Model of an ion on its first red and second blue sidebands with a Kerr term: lowest level of a sector

A doublet (σz = ±1, σ₊ = σ₋† = |↑⟩⟨↓|) couples to an untruncated oscillator a. In units of a's quantum,
H = a†a + 0.25σz + 0.1a†²a² + 0.8(aσ₊ + a†σ₋) + 0.4(a†²σ₊ + a²σ₋).
Enclose the lowest energy E among the states that H connects to |0,↓⟩ (no quanta).

Bounds are rounded outwards (lower ones down, upper ones up). Gaps, misses and percentage errors come from the printed numbers.

aσ₊ annihilates |0,↓⟩, and a†²σ₊ and a†σ₋ alternately generate |0,↓⟩, |2,↑⟩, |3,↓⟩, |5,↑⟩, |6,↓⟩, …. In this chain d(n) = ⟨n|H|n⟩ and β(n) = ⟨n−1|H|n⟩², counting sites from 0.
|3j,↓⟩: d(2j) = 3j − 0.25 + 0.1(3j)(3j−1) = 0.9j² + 2.7j − 0.25, β(2j) = 0.64(3j).
|3j+2,↑⟩: d(2j+1) = (3j+2) + 0.25 + 0.1(3j+2)(3j+1) = 0.9j² + 3.9j + 2.45, β(2j+1) = 0.16(3j+2)(3j+1).
Thus d = −0.25, 2.45, 3.35, 7.25, 8.75, 13.85, 15.95, 22.25, … and β = 0, 0.32, 1.92, 3.2, 3.84, 8.96, 5.76, 17.6, ….

For any weight q > 0, a link can lower the energy by at most qψ(n)² + (β/q)ψ(n−1)², by a completed square. So H ≥ diag R, with R(n) = d(n) − q(n) − β(n+1)/q(n+1) and q(0) = 0. The weights q(2j) = 3j and q(2j+1) = 3j+2 give
R(2j) = 0.9j² + 2.7j − 0.25 − 3j − 0.16(3j+1) = 0.9j² − 0.78j − 0.41,
R(2j+1) = 0.9j² + 3.9j + 2.45 − (3j+2) − 0.64 = 0.9j² + 0.9j − 0.19.
So R = −0.41, −0.19, −0.29, 1.61, 1.63, … and E ≥ R(0) = −0.41.

Now keep sites 0 to 4 exact. Beyond site 4, R(n) ≥ R(5) = 5.21 ≥ x = −0.3918, so there the pivots of H − x, eliminated inwards by p(n) = d(n) − x − β(n+1)/p(n+1), are at least q(n). From q(5) = 8, rounding down:
p(4): 9.1418 − 8.96/8 → 8.0218
p(3): 7.6418 − 3.84/8.0218 → 7.1631
p(2): 3.7418 − 3.2/7.1631 → 3.295
p(1): 2.8418 − 1.92/3.295 → 2.259
p(0): 0.1418 − 0.32/2.259 → 0.0001
All are positive, so E ≥ −0.3918. The state ψ = (200, −50, 21, −5, 1) has Σψ² = 42967 and Σdψ² = −10000 + 6125 + 1477.35 + 181.25 + 8.75 = −2207.65, and the links subtract 2(10000√0.32 + 1050√1.92 + 105√3.2 + 5√3.84) ≥ 14618.8, so ⟨H⟩ ≤ (−2207.65 − 14618.8)/42967 ≤ −0.3916.

The coupling lowers the level by S = d(0) − E ≈ 0.142. Each row is a separate certificate, whose pivots keep more digits than the worked ones.
last site kept | lower (pivots) | upper (chain cut there) | gap/S | time
1 | −0.396 | −0.363 | 0.23 | 4 ms
2 | −0.3939 | −0.3876 | 0.044 | 5 ms
3 | −0.39177 | −0.39137 | 0.0028 | 5 ms
4 | −0.391660 | −0.391621 | 2.7e-4 | 3 ms
5 | −0.3916425 | −0.3916414 | 7.7e-6 | 4 ms
6 | −0.391642069 | −0.391642008 | 4.3e-7 | 4 ms

The bound −0.41 misses by 13% of S, of which 84% is ⟨R⟩ − R(0) and 16% the dropped squares. Uncertified, ⟨a†a⟩ ≈ 0.151 and ⟨σz⟩ ≈ −0.882.

Second-order perturbation theory about site 0 gives −0.25 − 0.32/2.7 ≈ −0.3685, which is too high by 16% of S. Fourth order adds (0.32/2.7²)(0.32/2.7 − 1.92/3.6) ≈ −0.0182, and the sum, −0.3867, is too high by 3.5% of S.

With the couplings scaled by λ, new round weights, and the miss and S taken from each row's upper bound:
λ | bound from the least R | E | its miss/S
0.25 | −0.258000 | [−0.257480, −0.257479] | 7.0%
0.5 | −0.28200 | [−0.28084, −0.28083] | 3.8%
1.5 | −0.950 | [−0.680, −0.679] | 63%
2 | −2.210 | [−1.399, −1.398] | 71%
3 | −5.35 | [−4.10, −4.09] | 33%